Temple and Lehmann bounds for a Coulomb potential with delayed screening in the s wave

In the continuum in three dimensions, H = −½∇² + V(r) in atomic units, with V(r) = −(1/r + 1)e^(−r). Bound the lowest level E with ℓ = 0, using N-term polynomials in r times r e^(−r) or in r² times r e^(−0.3r²) as reduced radial functions. Errors are relative to the binding energy.

Bounds are rounded outwards (lower ones down, upper ones up). Errors and the gap come from the printed numbers.

Temple's bound, E ≥ ⟨H⟩ − σ²/(ρ − ⟨H⟩) with σ² = ⟨H²⟩ − ⟨H⟩², follows from (H − E)(H − ρ) ≥ 0. It needs a ρ above ⟨H⟩ and no higher than the rest of this sector's spectrum. Bargmann's limit on the number of levels, ∫ r max(−V, 0) dr/0.5 ≈ 4.000, doesn't exclude a second one, but a validated node count does, so ρ = 0. For reference, node counting gives −0.241961863 < E < −0.241961862. The tables give the N-term Ritz upper bound, that state's variance and Temple bound, and Lehmann's lower bound. Brackets give errors from the middle of the node count's interval.

For u = r e^(−r), Hu/u = 1/r − 0.5 − e^(−r)/r − e^(−r). ⟨1/r⟩ = 1, ⟨e^(−r)/r⟩ = 4/9 ≈ 0.44444444 and ⟨e^(−r)⟩ = 8/27 ≈ 0.29629630, so ⟨H⟩ ≈ −0.24074074. The square is 1/r² − 1/r + 0.25 − 2e^(−r)/r² − e^(−r)/r + e^(−r) + e^(−2r)/r² + 2e^(−2r)/r + e^(−2r), so ⟨H²⟩ ≈ 2.000000000 − 1.000000000 + 0.250000000 − 2.666666667 − 0.444444444 + 0.296296296 + 1.000000000 + 0.500000000 + 0.125000000 ≈ 0.060185185 and σ² ≈ 0.002229081. Temple subtracts 0.002229081/0.2407407 ≈ 0.0092593.
With u normalized and ru added, the matrices of 1, H and H² are S ≈ [[1, 1.5], [1.5, 3]], H ≈ [[−0.240741, −0.342593], [−0.342593, −0.191358]] and G ≈ [[0.0601852, 0.116898], [0.116898, 0.958719]]. From the unrounded entries, Ritz's equation is λ² − 0.1522634λ − 0.09506935 ≈ 0. Lehmann's bound, the best Temple bound in the span, is the root below ρ of det(G − ρH − λ(H − ρS)), here λ² − 2.275150λ − 0.6175914 ≈ 0.
N | Ritz | its σ² | its Temple bound | Lehmann
1 | −0.24074 (0.50%) | 0.00223 | −0.2501 (3.4%) | −0.2501 (3.4%)
2 | −0.24146 (0.21%) | 0.000868 | −0.2451 (1.3%) | −0.2451 (1.3%)
3 | −0.241867 (0.039%) | 0.00259 | −0.253 (4.6%) | −0.2449 (1.2%)
4 | −0.241922 (0.016%) | 0.00117 | −0.2468 (2.0%) | −0.24285 (0.37%)
6 | −0.2419582 (0.0015%) | 0.000117 | −0.24245 (0.20%) | −0.242012 (0.021%)
8 | −0.24196171 (0.000063%) | 4.93×10⁻⁶ | −0.241983 (0.0087%) | −0.2419632 (0.00055%)
At N = 8 (50 ms), the Ritz state's innermost 1% of probability carries 86% of σ², and its outermost 1% carries 1%.

For u = r e^(−0.3r²), Hu/u = 0.9 − 0.18r² − e^(−r)/r − e^(−r). ⟨r²⟩ = 5/2 = 2.5, ⟨e^(−r)/r⟩ ≈ 0.325968 and ⟨e^(−r)⟩ ≈ 0.276431, so ⟨H⟩ ≈ −0.152399. The square is 0.81 − 0.324r² + 0.0324r⁴ − 1.8e^(−r)/r − 1.8e^(−r) + 0.36r e^(−r) + 0.36r²e^(−r) + e^(−2r)/r² + 2e^(−2r)/r + e^(−2r), so ⟨H²⟩ ≈ 0.8100 − 0.8100 + 0.3375 − 0.5867 − 0.4976 + 0.1127 + 0.1549 + 0.4313 + 0.3103 + 0.1008 ≈ 0.3632 and σ² ≈ 0.3400. Temple subtracts 0.3400/0.1524 ≈ 2.231.
Adding r²u gives S ≈ [[1, 2.5], [2.5, 10.4167]], H ≈ [[−0.152399, −0.36823], [−0.36823, 1.53047]] and G ≈ [[0.36323, 0.365893], [0.365893, 3.24421]]. From the unrounded entries, Ritz's equation is λ² − 0.428192λ − 0.0885203 ≈ 0. Lehmann's is λ² + 0.897327λ − 2.83194 ≈ 0.
N | Ritz | its σ² | its Temple bound | Lehmann
1 | −0.152 (37%) | 0.340 | −2.39 (888%) | −2.39 (888%)
2 | −0.152 (37%) | 0.3446 | −2.42 (900%) | −2.20 (809%)
3 | −0.203 (16%) | 0.323 | −1.80 (644%) | −1.38 (470%)
4 | −0.205 (15%) | 0.3375 | −1.86 (669%) | −1.36 (462%)
6 | −0.219 (9.5%) | 0.333 | −1.74 (619%) | −1.134 (369%)
8 | −0.226 (6.6%) | 0.326 | −1.67 (590%) | −1.027 (324%)
At N = 8 (1.4 s), the Ritz state's innermost 1% of probability carries 81% of σ², and its outermost 1% carries 1%.

With ρ = 0, the tables give at best −0.2419632 ≤ E ≤ −0.24196171, a gap of 0.00062%.